Raising a lower bound a few operators at a time: 6 electrons in 5 orbitals of [CH₂=CHCH₂···H···H]⁻ with H1 2.38 Å from C2 and 0.78 Å from H10

The reacting complex [CH₂=CHCH₂···H···H]⁻, with H1 2.38 Å from C2 and 0.78 Å from H10, in a straight line. Bond lengths in Å: C2–H5 1.09. We keep 6 electrons in 5 atom-centred combinations of RHF/6-31G* orbitals, and freeze the other 20. They are 1 = sp(C2→H5), 2 = s(H5), 3 = sp(C2), 4 = s(H1), 5 = s(H10).

Let a_p and b_p remove an up and a down electron from orbital p, and E_pq = a_p†a_q + b_p†b_q. Then H = Σ h_pq E_pq + ½ Σ (pq|rs) (E_pq E_rs − δ_qr E_ps) is defined by these rounded integrals, with h_pq = h_qp and (pq|rs) = (qp|rs) = (rs|pq). Any others are set to zero. That can drop small repulsion integrals, apart from their mean field, which we add to h. With that and the rounding, this H is only a model of the active space. Energies are in millihartree.
h11 = −1949, h22 = −1581, h33 = −1822, h44 = −1582, h55 = −1378, h12 = −415, h13 = −127, h14 = 1, h15 = −4, h23 = −59, h24 = −9, h25 = 5, h34 = −64, h35 = 20, h45 = −324
(11|11) = 786, (11|22) = 486, (11|33) = 527, (11|44) = 224, (11|55) = 157, (22|22) = 789, (22|33) = 336, (22|44) = 183, (22|55) = 137, (33|33) = 540, (33|44) = 276, (33|55) = 182, (44|44) = 808, (44|55) = 458, (55|55) = 771
(12|12) = 14, (13|13) = 50, (23|23) = 7, (34|34) = 5, (45|45) = 10
(11|13) = 38, (11|14) = 2, (11|23) = 4, (11|24) = −2, (11|25) = 2, (11|34) = −11, (11|35) = 12, (11|45) = −5, (22|12) = 18, (22|13) = 25, (22|14) = 2, (22|23) = −21, (22|24) = −4, (22|25) = 3, (22|34) = −3, (22|35) = 4, (22|45) = −2, (33|12) = −13, (33|13) = 29, (33|23) = 16, (33|34) = −2, (33|35) = 9, (33|45) = −6, (44|12) = −2, (44|13) = 11, (44|23) = 11, (44|25) = −2, (44|34) = −23, (55|13) = 6, (55|23) = 6, (55|25) = −3, (55|34) = −15, (55|35) = 10, (55|45) = −2
(12|13) = 4, (12|23) = −2, (13|14) = −3, (13|15) = 2

E₀ is the lowest energy of this finite-basis H for 6 electrons with total spin 0. ⟨H⟩ is linear in the moments γ_pq = ⟨E_pq⟩ and Γ(pq|rs) = ⟨E_pq E_rs⟩ − δ_qr γ_ps, the spin-free one- and two-electron reduced density matrices (RDMs). As H is real, we can take the state to be real, with γ_pq = γ_qp and Γ(pq|rs) = Γ(rs|pq) = Γ(qp|sr). Minimizing ⟨H⟩ over all values of the moments that meet a chosen set of necessary conditions is a semidefinite program, and gives a lower bound (the variational 2-RDM method, or bootstrap).

Our operators are the excitations E_pq, the triplet excitations M_pq = √6 b_p†a_q, the singlet pairs S_pq = b_q a_p + b_p a_q, the triplet pairs T_pq = √6 a_q a_p, the hole pairs S† and T†, and c_p = √2 a_p and c†. The square roots only clear fractions. Averaging a state over all directions of its spin leaves γ and Γ unchanged, so we always do so, for trial states too. Then γ and Γ determine the averages of our operators' products. Normal ordering gives
⟨E_pq†E_rs⟩ = δ_pr γ_qs + Γ(qp|rs)
⟨M_pq†M_rs⟩ = 3δ_pr γ_qs − Γ(qp|rs) − 2Γ(qs|rp)
⟨S_pq†S_rs⟩ = Γ(pr|qs) + Γ(ps|qr)
⟨T_pq†T_rs⟩ = Γ(pr|qs) − Γ(ps|qr)
For holes, add 2δ_pq w_rs + 2δ_rs w_pq − δ_ps w_rq − δ_rq w_ps to each Γ(pq|rs), where w = δ − γ.

The N-representability conditions that we impose are:
- Sum rules, two for the number of electrons and one for the total spin: Σ γ_pp = 6, Σ_r Γ(pq|rr) = 5γ_pq and Σ_r Γ(pr|rq) = −γ_pq.
- Box bounds: 0 ≤ γ_pp ≤ 2, 0 ≤ Γ(pp|qq) ≤ 4, and any other γ is within ±1 and Γ within ±2.
- ⟨A†A⟩ ≥ 0 for each single operator A above.
- The square O†O has ⟨O†O⟩ ≥ 0 for every real combination O of the operators in a chosen basis, so that their moment matrix ⟨A†B⟩ is positive semidefinite. It has a block for each type of operator, and the constant 1 counts as type E. Complete blocks give the P (S, T), Q (S†, T†) and G (E, M) conditions.

This H is small enough to diagonalize, so we do that first. To make a trial state, we take the main kets of the exact lowest state, and optimize and round their amplitudes. This trial state, which we don't normalize, gives an upper bound. In its kets, pq creates the singlet pair a_p†b_q† + a_q†b_p†, and pp creates a_p†b_p†.
ψ = 200|12 33 45⟩ + 183|12 33 55⟩ + 169|11 33 45⟩ + 167|22 33 45⟩ + 157|11 33 55⟩ + 151|22 33 55⟩ + 137|12 33 44⟩ + 115|11 33 44⟩ + 115|22 33 44⟩ + 55|12 34 55⟩ − 52|12 35 44⟩ + 51|11 34 55⟩ − 48|11 35 44⟩ + 39|22 34 55⟩ − 38|22 35 44⟩ + 10|11 44 55⟩ + 10|12 44 55⟩ − 7|13 22 45⟩ − 7|13 22 55⟩ − 6|11 22 45⟩ + 6|22 44 55⟩ − 5|11 22 55⟩ + 5|11 23 45⟩ + 5|11 23 55⟩ − 5|13 22 44⟩ − 4|11 22 44⟩ + 4|11 23 44⟩ + 2|13 24 55⟩ − 2|13 25 44⟩ − 2|24 33 55⟩ − |14 22 55⟩ + |25 33 44⟩
Its energy is U ≈ −6671.062, and its correlation energy, counted from the determinant of its most occupied natural orbitals, is 32. The orbitals hold 1.02, 0.99, 1.92, 0.93 and 1.14 electrons. By the gap we mean U minus the lower bound, and by a gain or loss a rise or fall of the lower bound. We also solve with complete blocks beforehand, and use that bound and E₀ to judge our progress and decide when to stop.

We start from 31 operators, and add 23 by a quick search that, after each solve, takes the candidate with the highest estimated gain per operator. That gives this basis:
Complete blocks: c, c†
Block E: all but E13, E15, E23, E24, E34, E41, E45, E51, E52, E53 and E54
Block M: M11, M22, M33, M34, M35, M43, M44, M45, M55
Block S: S11, S12, S22, S33, S44, S45, S55
Block S†: S11†, S22†, S23†, S25†, S33†, S35†, S44†, S55†
Block T: T13, T14, T15
Block T†: T35†, T45†
The bound is then −6733.4.

At each step we look for single operators or small groups that would rule out the current minimizer, and shortlist them, mainly by cheap estimates that use ψ. We try each candidate by solving again, and keep the one that raises the bound most per operator. Those that we show or work through are picked afterwards: the winner, and a sample that favours large gains and violations. Choices are made before rounding, and ties or very near ties are broken arbitrarily. Gains, losses and computed bounds follow from the rounded gaps, so a very small gain or loss shows as zero. Moments, matrix entries, weights and other diagnostics are each rounded from unrounded values, so they can disagree in the last digits, or show as zero when small. Numbers are computed in floating point unless they are called proved. Proved bounds are rounded outwards, and the windows between them come from the printed numbers, as do percentages. By the minimizer we mean the optimal moments, taken near their analytic centre if they aren't unique.

In tables, O combines the new operators, and perhaps some already in the basis, so that its square has a negative average at the minimizer.

Steps 1 to 9, showing only what we keep:
step | gap | add | O | ⟨O†O⟩ | in ψ | gain
1 | 62.3 | S45† | S55† + 0.6 S45† | −0.64 | 0.008 | 36.6
2 | 25.69 | S12† | S12† + S22† − 0.8 S25† | −0.92 | 0.30 | 8.50
3 | 17.19 | E41 | E42 − 0.6 E41 + 0.5 E11 − 0.5 E44 | −0.44 | 0.29 | 4.29
4 | 12.90 | E34 | E34 + 0.7 E32 + 0.6 E14 | −1.1 | 0.34 | 3.42
5 | 9.48 | E24 | E24 + 0.8 E14 − 0.5 E25 | −0.89 | 0.075 | 2.92
6 | 6.56 | E53 | E22 − 0.9 E53 − 0.8 E21 − 0.7 E43 − 0.2 E55 | −0.13 | 0.063 | 1.29
7 | 5.27 | E23 | E31 − 0.8 E14 − 0.8 E32 − 0.7 E25 − 0.3 E23 | −0.037 | 0.034 | 1.02
8 | 4.25 | S24† | S25† + 0.9 S24† + 0.4 S11† | −0.29 | 0.15 | 0.63
9 | 3.62 | E13 | E23 + 0.9 E13 − 0.9 E24 + 0.9 E25 | −0.15 | 0.074 | 0.63

The dual solution is a certificate: it writes ⟨H⟩ as the bound plus nonnegative terms, such as weighted squares. A term's slack is its value in ψ, so the slacks add up to the gap and show where the bound, or ψ, falls short. In a tight certificate, an operator's square can therefore have a large weight only if the operator nearly annihilates ψ. A certificate's split into squares isn't unique, so squares that we quote in different places can come from different splits. If a square averages to −v at the minimizer, forcing it up to zero should raise the bound by about kv²/2, where k is its stiffness. A new operator often gains more than that, since it allows other squares too. One extra solve gives the stiffness of every square: 1/k = gᵀ(∇²Φ)⁻¹g, where g is the gradient of that average with respect to the independent moments, and Φ = −μ Σ log det is the interior-point solver's barrier, summed over the blocks and scalar inequalities, at the central path's point with μ = gap/200.

Step 10. The gap is 2.989. We try 50 candidates, and show 10.
Slack in each block or other part of the certificate, leaving out any that rounds to zero: single operators 0.04, E 1.92, M 0.25, S 0.09, S† 0.49, c 0.20.
(a) The minimizer has Γ(12|25) = −0.15 (0.00 in ψ; coefficient 0 in ⟨H⟩) and Γ(11|25) = 0.08 (−0.01 in ψ; coefficient 4 in ⟨H⟩, counting every term with this moment). For A = E52, B = E11, C = E12 and D = E42,
⟨A†A⟩ = γ22 + Γ(25|52) = 0.40
⟨A†B⟩ = Γ(11|25) = 0.08, ⟨B†B⟩ = γ11 + Γ(11|11) = 1.45
⟨A†C⟩ = Γ(12|25) = −0.15, ⟨B†C⟩ = γ12 + Γ(11|12) = 1.48, ⟨C†C⟩ = γ22 + Γ(12|21) = 1.57
⟨A†D⟩ = Γ(24|52) = −0.45, ⟨B†D⟩ = Γ(11|24) = 0.01, ⟨C†D⟩ = Γ(12|24) = 0.00, ⟨D†D⟩ = γ22 + Γ(24|42) = 0.54
So O = A − 0.9B + 0.9C + 0.7D has ⟨O†O⟩ = −0.34, against 0.076 in ψ.
Adding E52 would give the enlarged matrix the lowest eigenvalue −0.17, whose eigenvector's square has stiffness 17, which suggests a gain of 0.25. It gains 0.407.
(b) The minimizer has Γ(35|45) = 0 (−0.10 in ψ; coefficient 0 in ⟨H⟩). For A = S34†, B = S55† and C = S45†,
⟨A†A⟩ = 2 − γ33 − γ44 + Γ(33|44) + Γ(34|43) = 0.09
⟨A†B⟩ = 2Γ(35|45) = 0, ⟨B†B⟩ = 4 − 4γ55 + 2Γ(55|55) = 0.51
⟨A†C⟩ = −γ35 + Γ(34|45) + Γ(35|44) = 0.31, ⟨B†C⟩ = −2γ45 + 2Γ(45|55) = −0.76, ⟨C†C⟩ = 2 − γ44 − γ55 + Γ(44|55) + Γ(45|54) = 1.12
So O = A − 0.9B − 0.8C has ⟨O†O⟩ = −0.37, against 0.009 in ψ.
Adding S34† would give eigenvalue −0.18 and stiffness 0.0028, so we expect less than 0.001. It gains 0.084.
Gains from other candidates: E15 → 0.339; E45 → 0.108; E54 → 0.031; M12 → 0.206; S25 → 0.222; T24 and T25 → 0.000; T25 → 0.000; T13† → 0.000.
We keep E52, which moves an electron from s(H5) to s(H10). The operator E52 − 3.3 E32 puts an electron into the combination of orbitals φ5 − 3.3φ3 (where φ_p is orbital p), which already holds 2.00 electrons. So its square averages to only 0.038 in ψ, against 0.42 for E52 alone.

Step 11. The gap is 2.582. We try 49 candidates, and show 7.
Terms with most slack, taking at most one from each block: the square of E55 + 0.75 E44 − 0.52 E35 − 1.94 + … with weight 210 has 0.6; the square of S23† + 0.4 S24† − 0.36 S45† − 0.31 S55† + … with weight 72 has 0.19; the square of M45 + 0.9 M55 − 0.29 M22 − 0.28 M11 + … with weight 93 has 0.15.
(a) The minimizer has Γ(12|45) = 0 (0.91 in ψ; coefficient 0 in ⟨H⟩) and Γ(15|42) = 0 (−0.46 in ψ; coefficient 0 in ⟨H⟩). For A = T24†, B = T25† and C = T14†,
⟨A†A⟩ = 6 − 3γ22 − 3γ44 + Γ(22|44) − Γ(24|42) = 1.61
⟨A†B⟩ = −3γ45 + Γ(22|45) − Γ(24|52) = −1.44, ⟨B†B⟩ = 6 − 3γ22 − 3γ55 + Γ(22|55) − Γ(25|52) = 1.31
⟨A†C⟩ = −3γ12 + Γ(12|44) − Γ(14|42) = −1.54, ⟨B†C⟩ = Γ(12|45) − Γ(15|42) = 0, ⟨C†C⟩ = 6 − 3γ11 − 3γ44 + Γ(11|44) − Γ(14|41) = 1.58
So O = A + 0.8B + 0.7C has ⟨O†O⟩ = −1.2, against 0.29 in ψ.
Adding T14†, T24† and T25† would give eigenvalue −0.59 and stiffness 0.012, so we expect 0.002. They gain 0.026, and separately they gain 0.000, 0.004 and 0.001.
(b) The minimizer has Γ(12|54) = 0 (0.92 in ψ; coefficient 0 in ⟨H⟩). For A = M12, B = M45, C = M55 and D = M22,
⟨A†A⟩ = 3γ22 − 2Γ(11|22) − Γ(12|21) = 1.19
⟨A†B⟩ = −Γ(12|54) − 2Γ(14|52) = 0.89, ⟨B†B⟩ = 3γ55 − 2Γ(44|55) − Γ(45|54) = 1.52
⟨A†C⟩ = −Γ(12|55) − 2Γ(15|52) = 0.04, ⟨B†C⟩ = −3Γ(45|55) = −1.65, ⟨C†C⟩ = 3γ55 − 3Γ(55|55) = 1.79
⟨A†D⟩ = −3Γ(12|22) = −1.45, ⟨B†D⟩ = −Γ(22|45) − 2Γ(24|52) = −0.02, ⟨C†D⟩ = −Γ(22|55) − 2Γ(25|52) = 0.04, ⟨D†D⟩ = 3γ22 − 3Γ(22|22) = 1.76
So O = A − B − 0.7C + 0.6D has ⟨O†O⟩ = −1.7, against 0.18 in ψ.
Adding M12 would give eigenvalue −0.72 and stiffness 0.011, so we expect 0.003. It gains 0.262.
Gains from other candidates: E15 → 0.052; E45 → 0.080; E54 → 0.016; M21 → 0.228; S15† → 0.188.
We keep M12, which moves an electron from s(H5) to sp(C2→H5) and flips its spin. The operator M12 + M22 puts an electron into the bonding combination of sp(C2→H5) and s(H5), φ1 + φ2, which already holds 1.98 electrons. So its square averages to only 0.056 in ψ, against 1.2 for M12 alone. The new certificate has M12 in the square of M22 + 0.91 M12 + 0.45 M44 + 0.44 M55 + …, with weight 25.

Step 12. The gap is 2.320. We try 47 candidates, and show 8.
(a) The minimizer has Γ(15|32) = 0 (0.12 in ψ; coefficient 0 in ⟨H⟩). For A = M21, B = M35 and C = M11,
⟨A†A⟩ = 3γ11 − 2Γ(11|22) − Γ(12|21) = 1.28
⟨A†B⟩ = −Γ(12|35) − 2Γ(15|32) = 0.24, ⟨B†B⟩ = 3γ55 − 2Γ(33|55) − Γ(35|53) = 0.13
⟨A†C⟩ = −3Γ(11|12) = −1.50, ⟨B†C⟩ = −Γ(11|35) − 2Γ(13|51) = 0.04, ⟨C†C⟩ = 3γ11 − 3Γ(11|11) = 1.76
So O = A − 0.9B + 0.8C has ⟨O†O⟩ = −0.38, against 0.11 in ψ.
Adding M21 would give eigenvalue −0.23 and stiffness 0.0018, so we expect less than 0.001. It gains 0.274.
(b) The minimizer has Γ(12|45) = 0 (0.91 in ψ; coefficient 0 in ⟨H⟩). For A = E12, B = E54, C = E11 and D = E55,
⟨A†A⟩ = γ22 + Γ(12|21) = 1.57
⟨A†B⟩ = Γ(12|45) = 0, ⟨B†B⟩ = γ44 + Γ(45|54) = 1.41
⟨A†C⟩ = γ12 + Γ(11|12) = 1.48, ⟨B†C⟩ = Γ(11|45) = 0.95, ⟨C†C⟩ = γ11 + Γ(11|11) = 1.45
⟨A†D⟩ = Γ(12|55) = 1.10, ⟨B†D⟩ = γ45 + Γ(45|55) = 1.48, ⟨C†D⟩ = Γ(11|55) = 1.17, ⟨D†D⟩ = γ55 + Γ(55|55) = 1.70
So O = A + B − 0.8C − 0.8D has ⟨O†O⟩ = −1.5, against 0.26 in ψ.
Adding E54 would give eigenvalue −0.57 and stiffness 0.011, so we expect 0.002. It gains 0.163.
Gains from other candidates: E15 → 0.072; M53 → 0.038; S14, S24 and S25 → 0.096; S13†, S14† and S15† → 0.499; T25 → 0.000; T14†, T24† and T25† → 0.034.
We keep M21, which moves an electron from sp(C2→H5) to s(H5) and flips its spin. The operator M21 + M11 puts an electron into the bonding combination of s(H5) and sp(C2→H5), φ2 + φ1, which already holds 1.98 electrons. So its square averages to only 0.039 in ψ, against 1.3 for M21 alone. The new certificate has M21 in the square of M21 + 0.75 M11 − 0.72 M12 − 0.69 M22 + …, with weight 21.

Step 13. The gap is 2.046. We try 39 candidates, and show 8.
Slack by part: single operators 0.03, E 1.47, M 0.28, S 0.05, S† 0.22.
The off-diagonal moments that lower the minimizer's energy most, relative to ψ, are γ23 = 0.040 (0.032 in ψ; coefficient −118 in ⟨H⟩), γ34 = 0.292 (0.287 in ψ; coefficient −128 in ⟨H⟩), Γ(13|13) = −0.022 (−0.013 in ψ; coefficient 50 in ⟨H⟩) and γ13 = −0.0275 (−0.0293 in ψ; coefficient −254 in ⟨H⟩).
add | lowest eigenvector of the enlarged matrix | eigenvalue −v | eigenvector's square in ψ | k | kv²/2 | gain
E15 | 0.6 E24 − 0.5 E15 − 0.5 E25 + 0.4 E14 + … | −0.26 | 0.028 | 0.068 | 0.002 | 0.107
E45 | 0.6 E21 + 0.6 E45 − 0.3 E44 − 0.3 E22 + … | −0.53 | 0.092 | 0.014 | 0.002 | 0.128
E54 | 0.6 E54 + 0.6 E12 − 0.3 E11 − 0.3 E55 + … | −0.56 | 0.087 | 0.012 | 0.002 | 0.070
M41, M52 | 0.5 M52 + 0.5 M41 + 0.4 M12 − 0.3 M11 + … | −0.056 | 0.030 | 0.11 | <0.001 | 0.216
M54 | 0.7 M35 + 0.6 M54 + 0.2 M44 − 0.2 M55 + … | −0.28 | 0.004 | 0.00079 | <0.001 | 0.216
S14† | 0.6 S24† + 0.5 S25† + 0.5 S14† − 0.2 S23† + … | −0.19 | 0.045 | 0.076 | 0.001 | 0.101
S15† | 0.7 S15† + 0.3 S55† + 0.3 S45† + 0.3 S25† + … | −0.073 | 0.0073 | 0.012 | <0.001 | 0.120
T25 | 0.7 T15 − 0.5 T14 − 0.5 T25 + 0.09 T13 | −0.55 | 0.13 | 0.011 | 0.002 | 0.000
We keep M54, which moves an electron from s(H1) to s(H10) and flips its spin. The operator M54 + 0.9 M44 puts an electron into the bonding combination of s(H10) and s(H1), φ5 + 0.9φ4, which already holds 1.98 electrons. So its square averages to only 0.078 in ψ, against 0.89 for M54 alone. The new certificate has M54 in the square of M45 + 0.98 M55 + 0.84 M54 + 0.75 M44 + 0.19 M11 + …, with weight 25, and its cross terms with M54 supply −7.9 of the coefficient −10 of Γ(11|45) in ⟨H⟩.

Step 14. The gap is 1.830. We try 40 candidates, and show 9.
Terms with most slack: the square of E44 − 0.9 E22 + 0.86 E55 − 0.73 E11 + … with weight 87 has 0.45; the square of M55 + 0.62 M45 − 0.44 M11 − 0.43 M21 + … with weight 42 has 0.13; the square of S33† + 0.42 S45† + 0.39 S55† + 0.23 S11† + … with weight 75 has 0.10.
(a) The minimizer has Γ(12|45) = 0.00 (0.91 in ψ; coefficient 0 in ⟨H⟩). For A = S24†, B = S25† and C = S14†,
⟨A†A⟩ = 2 − γ22 − γ44 + Γ(22|44) + Γ(24|42) = 0.54
⟨A†B⟩ = −γ45 + Γ(22|45) + Γ(24|52) = −0.47, ⟨B†B⟩ = 2 − γ22 − γ55 + Γ(22|55) + Γ(25|52) = 0.42
⟨A†C⟩ = −γ12 + Γ(12|44) + Γ(14|42) = −0.52, ⟨B†C⟩ = Γ(12|45) + Γ(15|42) = 0.00, ⟨C†C⟩ = 2 − γ11 − γ44 + Γ(11|44) + Γ(14|41) = 0.52
So O = A + 0.8B + 0.7C has ⟨O†O⟩ = −0.42, against 0.10 in ψ.
Adding S14† would give eigenvalue −0.21 and stiffness 0.068, so we expect 0.001. It gains 0.075.
(b) The minimizer has Γ(12|45) = 0.00 (0.91 in ψ; coefficient 0 in ⟨H⟩). For A = E12, B = E54, C = E11 and D = E55,
⟨A†A⟩ = γ22 + Γ(12|21) = 1.57
⟨A†B⟩ = Γ(12|45) = 0.00, ⟨B†B⟩ = γ44 + Γ(45|54) = 1.41
⟨A†C⟩ = γ12 + Γ(11|12) = 1.48, ⟨B†C⟩ = Γ(11|45) = 0.94, ⟨C†C⟩ = γ11 + Γ(11|11) = 1.45
⟨A†D⟩ = Γ(12|55) = 1.12, ⟨B†D⟩ = γ45 + Γ(45|55) = 1.48, ⟨C†D⟩ = Γ(11|55) = 1.17, ⟨D†D⟩ = γ55 + Γ(55|55) = 1.70
So O = A + B − 0.8C − 0.8D has ⟨O†O⟩ = −1.5, against 0.26 in ψ.
Adding E54 would give eigenvalue −0.57 and stiffness 0.011, so we expect 0.002. It gains 0.214.
Gains from other candidates: E45 → 0.163; E51 → 0.090; M15 and M25 → 0.111; S14, S24 and S25 → 0.086; S34† → 0.085; T25 → 0.000; T12† → 0.033.
We keep E54, which moves an electron from s(H1) to s(H10). The operator E54 − 0.9 E55 takes an electron from the antibonding combination of s(H1) and s(H10), φ4 − 0.9φ5, which holds only 0.10 electrons. So its square averages to only 0.12 in ψ, against 1.4 for E54 alone. The new certificate has E54 in the square of E55 − 0.84 E35 − 0.18 E54 − 1.19 + …, with weight 123.

Step 15. The gap is 1.616. We try 38 candidates, and show 6.
add | eigenvector | −v | in ψ | k | kv²/2 | gain
E15 | 0.5 E15 + 0.4 E34 + 0.4 E25 − 0.3 E22 + … | −0.030 | 0.0059 | 0.020 | <0.001 | 0.099
E45 | 0.6 E31 − 0.4 E45 + 0.4 E44 − 0.3 E55 + … | −0.021 | 0.0073 | 140 | 0.031 | 0.206
M25 | 0.7 M35 − 0.4 M12 − 0.3 M55 + 0.05 M25 + … | −0.0045 | 0.0035 | 4500 | 0.046 | 0.085
M51, M52 | 0.5 M52 + 0.5 M45 − 0.4 M51 + 0.3 M12 + … | −0.071 | 0.010 | 0.0017 | <0.001 | 0.068
S15 | 0.7 S45 − 0.4 S44 − 0.4 S55 + 0.1 S15 + … | −0.0070 | 0.0094 | 1.6 | <0.001 | 0.020
S34† | 0.7 S34† + 0.5 S22† − 0.4 S11† − 0.3 S25† + … | −0.012 | 0.0021 | 1100 | 0.079 | 0.114
We keep E45, which moves an electron from s(H10) to s(H1). To see why E44 and E45 go together, note that E44|12 33 44⟩ = E45|12 33 45⟩. These kets have amplitudes 137 and 200 in ψ, so they cancel in E44 − 0.69 E45. Its square averages to 0.18 in ψ, against 1.3 for E44 alone. The new certificate has E45 in the square of E55 − 0.94 E44 − 0.92 E54 + 0.77 E45 − 0.09 + …, with weight 77, and its cross terms with E45 supply −121 of the coefficient −648 of γ45 in ⟨H⟩.

Step 16. The gap is 1.410. We try 42 candidates, and show 12.
Slack by part: single operators 0.02, E 1.05, M 0.17, S 0.02, S† 0.14, T† 0.01.
(a) The minimizer has Γ(14|52) = −0.444 (−0.460 in ψ; coefficient 0 in ⟨H⟩) and Γ(15|42) = −0.445 (−0.455 in ψ; coefficient 0 in ⟨H⟩). For A = E14, B = E24, C = E15 and D = E25,
⟨A†A⟩ = γ44 + Γ(14|41) = 0.458
⟨A†B⟩ = Γ(14|42) = −0.460, ⟨B†B⟩ = γ44 + Γ(24|42) = 0.476
⟨A†C⟩ = γ45 + Γ(14|51) = 0.456, ⟨B†C⟩ = Γ(15|42) = −0.445, ⟨C†C⟩ = γ55 + Γ(15|51) = 0.569
⟨A†D⟩ = Γ(14|52) = −0.444, ⟨B†D⟩ = γ45 + Γ(24|52) = 0.472, ⟨C†D⟩ = Γ(15|52) = −0.562, ⟨D†D⟩ = γ55 + Γ(25|52) = 0.576
So O = A + B − 0.9C − 0.9D has ⟨O†O⟩ = −0.039, against 0.0033 in ψ.
Adding E15 would give eigenvalue −0.031 and stiffness 0.024, so we expect less than 0.001. It gains 0.182.
(b) The minimizer has γ34 = 0.291 (0.287 in ψ; coefficient −128 in ⟨H⟩) and Γ(34|35) = −0.017 (−0.027 in ψ; coefficient 0 in ⟨H⟩). For A = S34†, B = S33† and C = S45†,
⟨A†A⟩ = 2 − γ33 − γ44 + Γ(33|44) + Γ(34|43) = 0.0859
⟨A†B⟩ = −2γ34 + 2Γ(33|34) = −0.0123, ⟨B†B⟩ = 4 − 4γ33 + 2Γ(33|33) = 0.0039
⟨A†C⟩ = −γ35 + Γ(34|45) + Γ(35|44) = 0.3066, ⟨B†C⟩ = 2Γ(34|35) = −0.0341, ⟨C†C⟩ = 2 − γ44 − γ55 + Γ(44|55) + Γ(45|54) = 1.113
So O = A + 0.8B − 0.25C has ⟨O†O⟩ = −0.0014, against 0.0022 in ψ.
Adding S34† would give eigenvalue −0.0070 and stiffness 1900, so we expect 0.047. It gains 0.093.
Gains from other candidates: E51 → 0.151; M13 → 0.077; M23 → 0.086; M24 → 0.022; M25 → 0.051; M32 → 0.023; M41 → 0.006; M51 and M52 → 0.038; T12, T24 and T25 → 0.075; T12† → 0.026.
We keep E15, which moves an electron from s(H10) to sp(C2→H5). Note that E15|12 33 45⟩ = −E25|11 33 45⟩. These kets have amplitudes 200 and 169 in ψ, so they cancel in E15 + 1.2 E25. Its square averages to 0.049 in ψ, against 0.56 for E15 alone. The new certificate has E15 in the square of E15 + 0.88 E35 − 0.87 E14 + 0.85 E25 + 0.37 E31 + …, with weight 4.2, and its cross terms with E15 supply 3.2 of the coefficient 4 of Γ(13|15) in ⟨H⟩.

Step 17. The gap is 1.228. We try 39 candidates, and show 7.
Terms with most slack: the square of E55 + 0.92 E44 − 0.6 E11 − 0.81 + … with weight 167 has 0.39; the square of S33† + 0.26 S11† + 0.21 S12† + 0.11 S45† + … with weight 95 has 0.10.
Off the diagonal, the energy is lowered most by γ23 = 0.039 (0.032 in ψ; coefficient −118 in ⟨H⟩), Γ(13|13) = −0.023 (−0.013 in ψ; coefficient 50 in ⟨H⟩) and γ34 = 0.2904 (0.2871 in ψ; coefficient −128 in ⟨H⟩).
add | eigenvector | −v | in ψ | k | kv²/2 | gain
E51 | 0.6 E51 + 0.3 E34 − 0.3 E35 − 0.3 E55 + … | −0.027 | 0.0053 | 14 | 0.005 | 0.104
M13 | 0.5 M33 + 0.4 M12 − 0.4 M11 − 0.04 M13 + … | −0.0025 | 0.0014 | 13000 | 0.041 | 0.062
M32 | 0.6 M12 − 0.5 M44 + 0.4 M45 + 0.1 M32 + … | −0.00080 | 0.0024 | 8800 | 0.003 | 0.007
M53 | 0.5 M54 + 0.5 M21 − 0.4 M34 − 0.3 M53 + … | −0.0018 | 0.0042 | 1500 | 0.002 | 0.011
S15, S25 | 0.6 S45 + 0.4 S15 − 0.4 S25 − 0.4 S55 + … | −0.011 | 0.0057 | 600 | 0.036 | 0.048
S15† | 0.6 S11† + 0.5 S15† + 0.3 S12† + 0.3 S25† + … | −0.022 | 0.0048 | 180 | 0.044 | 0.058
T13† | T45† − 0.1 T13† − 0.03 T35† | −0.0017 | 0.0017 | 170 | <0.001 | 0.001
We keep E51, which moves an electron from sp(C2→H5) to s(H10). Note that E52|12 33 45⟩ = E51|11 33 45⟩. These kets have amplitudes 200 and 169 in ψ, so they cancel in E52 − 1.2 E51. Its square averages to 0.037 in ψ, against 0.42 for E52 alone. The new certificate has E51 in the square of E32 − 0.32 E52 + 0.24 E22 + 0.18 E51 − 0.16 E55 − 0.09 + …, with weight 63, and its cross terms with E51 supply −5.9 of the coefficient −8 of γ15 in ⟨H⟩.

Step 18. The gap is 1.124. We try 38 candidates, and show 9.
add | eigenvector | −v | in ψ | k | kv²/2 | gain
M24 | 0.6 M54 + 0.4 M34 + 0.4 M35 + 0.04 M24 + … | −0.0013 | 0.0015 | 14000 | 0.012 | 0.024
M25 | 0.6 M54 + 0.4 M34 + 0.4 M44 + 0.03 M25 + … | −0.0015 | 0.0015 | 35000 | 0.039 | 0.042
S13 | 0.7 S12 − 0.5 S22 − 0.4 S11 + 0.021 S13 + … | −0.00035 | 0.00084 | 110000 | 0.007 | 0.007
S34, S35 | 0.6 S45 − 0.5 S44 − 0.3 S11 + 0.3 S34 + … | −0.0038 | 0.0011 | 7600 | 0.055 | 0.112
S13† | 0.7 S13† + 0.3 S33† − 0.3 S44† + 0.3 S22† + … | −0.0039 | 0.0010 | 3000 | 0.023 | 0.037
S14† | 0.5 S22† − 0.4 S14† + 0.4 S33† + 0.4 S12† + … | −0.0045 | 0.0041 | 660 | 0.007 | 0.024
S15† | 0.5 S44† − 0.4 S15† − 0.4 S12† − 0.3 S55† + … | −0.0059 | 0.0031 | 610 | 0.011 | 0.026
S34† | 0.7 S34† + 0.5 S22† + 0.4 S33† − 0.3 S11† + … | −0.0044 | 0.0010 | 3700 | 0.036 | 0.073
T12†, T23†, T34† | 0.8 T12† + 0.4 T34† + 0.3 T45† − 0.3 T35† + … | −0.0039 | 0.00079 | 4900 | 0.037 | 0.138
We keep S34†, which puts a singlet pair into sp(C2) and s(H1). Note that S34†|12 34 55⟩ = −S55†|12 33 44⟩ and S34†|13 24 55⟩ = 0.5 S55†|12 33 44⟩. In ψ, |12 34 55⟩, |13 24 55⟩ and |12 33 44⟩ have amplitudes 55, 2 and 137, so they cancel in S34† + 0.39 S55†. Its square averages to 0.0015 in ψ, against 0.082 for S34† alone. The new certificate has S34† in the square of S33† + 0.64 S34† + 0.32 S22† + 0.19 S55† + …, with weight 30, and its cross terms with S34† supply −75 of the coefficient −128 of γ34 in ⟨H⟩.

Step 19. The gap is 1.051. We try 39 candidates.
As a check, we then solve for each operator not yet in block M, with these gains: M13 → 0.069; M14 → 0.010; M15 → 0.021; M23 → 0.066; M24 → 0.028; M25 → 0.031; M31 → 0.006; M32 → 0.014; M41 → 0.004; M42 → 0.003; M51 → 0.001; M52 → 0.003; M53 → 0.017.
And for each not yet in block S: S13 → 0.003; S14 → 0.000; S15 → 0.001; S23 → 0.004; S24 → 0.001; S25 → 0.000; S34 → 0.017; S35 → 0.019.
And for each not yet in block S†: S13† → 0.034; S14† → 0.020; S15† → 0.019.
And for each not yet in block T†: T12† → 0.001; T13† → 0.002; T14† → 0.001; T15† → 0.005; T23† → 0.000; T24† → 0.002; T25† → 0.003; T34† → 0.001.
The best of these is also the best of our candidates. We keep M13, which moves an electron from sp(C2) to sp(C2→H5) and flips its spin.

Step 20. The gap is 0.982. We try 42 candidates, and show 8.
Slack by part: single operators 0.02, E 0.72, M 0.07, S† 0.16, T† 0.01.
add | eigenvector | −v | in ψ | k | kv²/2 | gain
M15 | 0.6 M54 + 0.4 M34 + 0.4 M45 − 0.03 M15 + … | −0.0013 | 0.0020 | 8300 | 0.007 | 0.024
M24 | 0.5 M54 + 0.4 M34 + 0.4 M12 + 0.04 M24 + … | −0.0018 | 0.0023 | 7000 | 0.011 | 0.028
M25 | 0.6 M54 + 0.4 M34 + 0.3 M45 + 0.03 M25 + … | −0.0013 | 0.0019 | 10000 | 0.008 | 0.029
S34 | 0.6 S12 − 0.5 S44 − 0.4 S11 + 0.2 S34 + … | −0.0025 | 0.0010 | 580 | 0.002 | 0.006
S13† | 0.7 S13† − 0.4 S34† − 0.4 S44† + 0.2 S33† + … | −0.0043 | 0.00084 | 1400 | 0.013 | 0.026
S15† | 0.5 S44† − 0.4 S15† − 0.3 S12† − 0.3 S25† + … | −0.0034 | 0.0021 | 730 | 0.004 | 0.014
T12† | 0.7 T12† + 0.7 T45† − 0.05 T35† | −0.00064 | 0.000093 | 3200 | 0.001 | 0.003
T15†, T23† | 0.8 T45† − 0.4 T23† − 0.3 T35† − 0.1 T15† | −0.0012 | 0.0010 | 4900 | 0.004 | 0.010
We keep M25, which moves an electron from s(H10) to s(H5) and flips its spin.

Step 21. The gap is 0.953. We try 46 candidates, and show 10.
add | eigenvector | −v | in ψ | k | kv²/2 | gain
M14 | 0.8 M45 + 0.3 M55 + 0.3 M54 + 0.1 M14 + … | −0.0010 | 0.0022 | 3100 | 0.002 | 0.005
M14, M24, M32 | 0.5 M12 + 0.5 M45 + 0.3 M24 + 0.3 M14 + … | −0.0060 | 0.0050 | 300 | 0.005 | 0.013
M31 | 0.5 M34 + 0.5 M21 + 0.3 M11 + 0.1 M31 + … | −0.0011 | 0.0027 | 6200 | 0.004 | 0.010
M41 | 0.6 M21 − 0.4 M44 + 0.3 M33 − 0.018 M41 + … | −0.00035 | 0.0018 | 8600 | 0.001 | 0.004
M52 | 0.5 M21 + 0.5 M34 + 0.4 M12 + 0.021 M52 + … | −0.00040 | 0.0021 | 5800 | <0.001 | 0.002
S35 | 0.7 S45 − 0.6 S55 − 0.2 S44 − 0.1 S35 + … | −0.00063 | 0.0015 | 60000 | 0.012 | 0.008
S13† | 0.7 S13† − 0.4 S34† − 0.4 S44† + 0.2 S33† + … | −0.0043 | 0.00084 | 1200 | 0.011 | 0.022
S14† | 0.5 S33† + 0.5 S12† + 0.5 S22† − 0.3 S14† + … | −0.0022 | 0.0023 | 1500 | 0.004 | 0.016
S15† | 0.5 S44† − 0.4 S15† − 0.3 S25† − 0.3 S12† + … | −0.0038 | 0.0022 | 680 | 0.005 | 0.013
T15†, T23†, T34† | 0.6 T45† − 0.5 T23† + 0.4 T34† − 0.4 T35† + … | −0.0017 | 0.0012 | 4700 | 0.007 | 0.013
We keep S13†, which puts a singlet pair into sp(C2→H5) and sp(C2). Since S13† puts an electron into the nearly full sp(C2), it nearly annihilates ψ, and its square averages to only 0.034 there. The new certificate has S13† in the square of S33† − 0.82 S23† + 0.64 S11† + 0.43 S13† + …, with weight 13, and its cross terms with S13† supply −9.1 of the coefficient −26 of Γ(12|33) in ⟨H⟩.

Step 22. The gap is 0.931. We try 35 candidates, and show 7.
add | eigenvector | −v | in ψ | k | kv²/2 | gain
M32, M42 | 0.5 M32 − 0.4 M54 + 0.4 M22 − 0.3 M44 + … | −0.0012 | 0.0014 | 2800 | 0.002 | 0.005
M52 | 0.5 M21 + 0.4 M34 + 0.4 M45 + 0.025 M52 + … | −0.00047 | 0.0019 | 5900 | 0.001 | 0.002
M53 | 0.5 M54 + 0.5 M33 − 0.4 M11 − 0.2 M53 + … | −0.00082 | 0.00070 | 17000 | 0.006 | 0.010
S34, S35 | 0.6 S45 − 0.5 S44 − 0.3 S55 − 0.3 S11 + … | −0.0026 | 0.00071 | 17000 | 0.057 | 0.128
S14† | 0.6 S13† − 0.5 S33† + 0.3 S14† + 0.2 S34† + … | −0.0013 | 0.00085 | 8900 | 0.008 | 0.038
S15† | 0.6 S13† + 0.5 S44† − 0.4 S33† − 0.3 S15† + … | −0.0016 | 0.0010 | 2100 | 0.003 | 0.012
T23† | 0.9 T45† − 0.4 T35† − 0.04 T23† | −0.00017 | 0.00013 | 240000 | 0.003 | 0.007
We keep S34 and S35.

With 23 operators added, the bound is −6671.865 and the gap is 0.803. We stop here to keep the program small.

To judge what completing one block would gain, we can add up kv²/2 over the negative eigenvectors that it would have at the last minimizer:
block | lowest eigenvalue | Σ kv²/2 | gain
M | −0.0070 | 0.054 | 0.173
S | −0.0026 | 0.004 | 0.031
S† | −0.0032 | 0.016 | 0.035
T | 0.0012 | 0 | 0.000
T† | −0.0025 | 0.054 | 0.284
Completing every block, which gives all of P, Q and G, would leave a gap of 0.442. Adding the T1 and T2 conditions as well, ⟨O†O + OO†⟩ ≥ 0 for every cubic O, would leave 0.091.

To see which of the first 18 choices still matter, we take each out of the final basis in turn:
operators | gain when added | loss if removed now
S45† | 36.6 | 0.414
S12† | 8.50 | 0.295
E41 | 4.29 | 0.075
E34 | 3.42 | 0.250
E24 | 2.92 | 0.144
E53 | 1.29 | 0.078
E23 | 1.02 | 0.212
S24† | 0.63 | 0.030
E13 | 0.63 | 0.214
E52 | 0.407 | 0.099
M12 | 0.262 | 0.254
M21 | 0.274 | 0.228
M54 | 0.216 | 0.101
E54 | 0.214 | 0.210
E45 | 0.206 | 0.127
E15 | 0.182 | 0.116
E51 | 0.104 | 0.079
S34† | 0.073 | 0.104

A cheaper search takes the candidate with the highest score per operator at each step, without trying the others. Let −v be the lowest eigenvalue that the candidate's block would have at the minimizer, and s the average in ψ of that eigenvector's square. To offset the factors √6, we divide the violations in blocks M, T and T† by 3 before comparing them. From the same start, each score picks up to 13 operators, and stops sooner if it finds no candidate that fits. These are its picks, and the gap after each:
By the violation v: S45† → 25.69; E54 → 25.17; S15† → 24.94; S24† → 20.56; S14† → 19.95; E34 → 14.88; S13† → 10.04; S12† → 4.67; E45 → 3.54; S34† → 2.437; E24 → 2.019; E15 → 1.777; E13 → 1.550.
By the relative violation v/(v + s): T34† → 53.8; T12† → 53.8; E24 → 52.2; E41 → 47.9; S12† → 36.6; E34 → 34.8; S45† → 6.50; S34† → 6.25; S13† → 5.47; M12 → 5.06; E52 → 4.45; S15† → 3.65; M54 → 3.29.
By their product v²/(v + s): E45 → 37.3; E24 → 34.6; S15† → 34.1; S14† → 33.4; E15 → 30.8; S13† → 24.56; S24† → 22.28; S12† → 16.75; E34 → 14.51; S34† → 14.05; S45† → 2.225; E54 → 1.777; E13 → 1.550.
By the estimate kv²/2, capped at gap × v/(v + s): T34† → 53.8; S12† → 41.3; S45† → 16.90; S23 → 15.52; S25 → 13.83; E52 → 11.07; T23 → 9.20; S35 → 8.75; S24 → 8.13; S24† → 7.56; M32 → 7.02; T12 → 6.81; T24† → 6.52.
The search above left 1.830 after 13 operators.

The sum-of-squares certificate for the conditions that we chose, rounded to rational numbers and verified in exact arithmetic, proves E₀ ≥ −6671.865. These are some of its main squares:
weight | operator | slack
244 | E22 + 0.56 E12 − 0.53 E21 − 0.7 + … | 0.08
196 | E55 − 0.47 E11 + 0.41 E44 − 1.06 + … | 0.15
154 | S45† + 0.68 S44† + 0.61 S55† + 0.15 S34† + … | 0.01
61 | S45 − 0.77 S44 − 0.52 S55 + 0.35 S34 + … | 0.03
44 | M11 + 0.87 M21 − 0.72 M12 − 0.33 M22 + … | 0.02
38 | M44 + 0.91 M55 + 0.66 M54 + 0.54 M45 + … | 0.02

With the trial state, we have proved −6671.865 ≤ E₀ ≤ −6671.062, a window of 0.803, or 2.5% of ψ's correlation energy. Our earlier diagonalization gave E₀ ≈ −6671.153, so the lower bound is off by 0.712 and the upper by 0.091.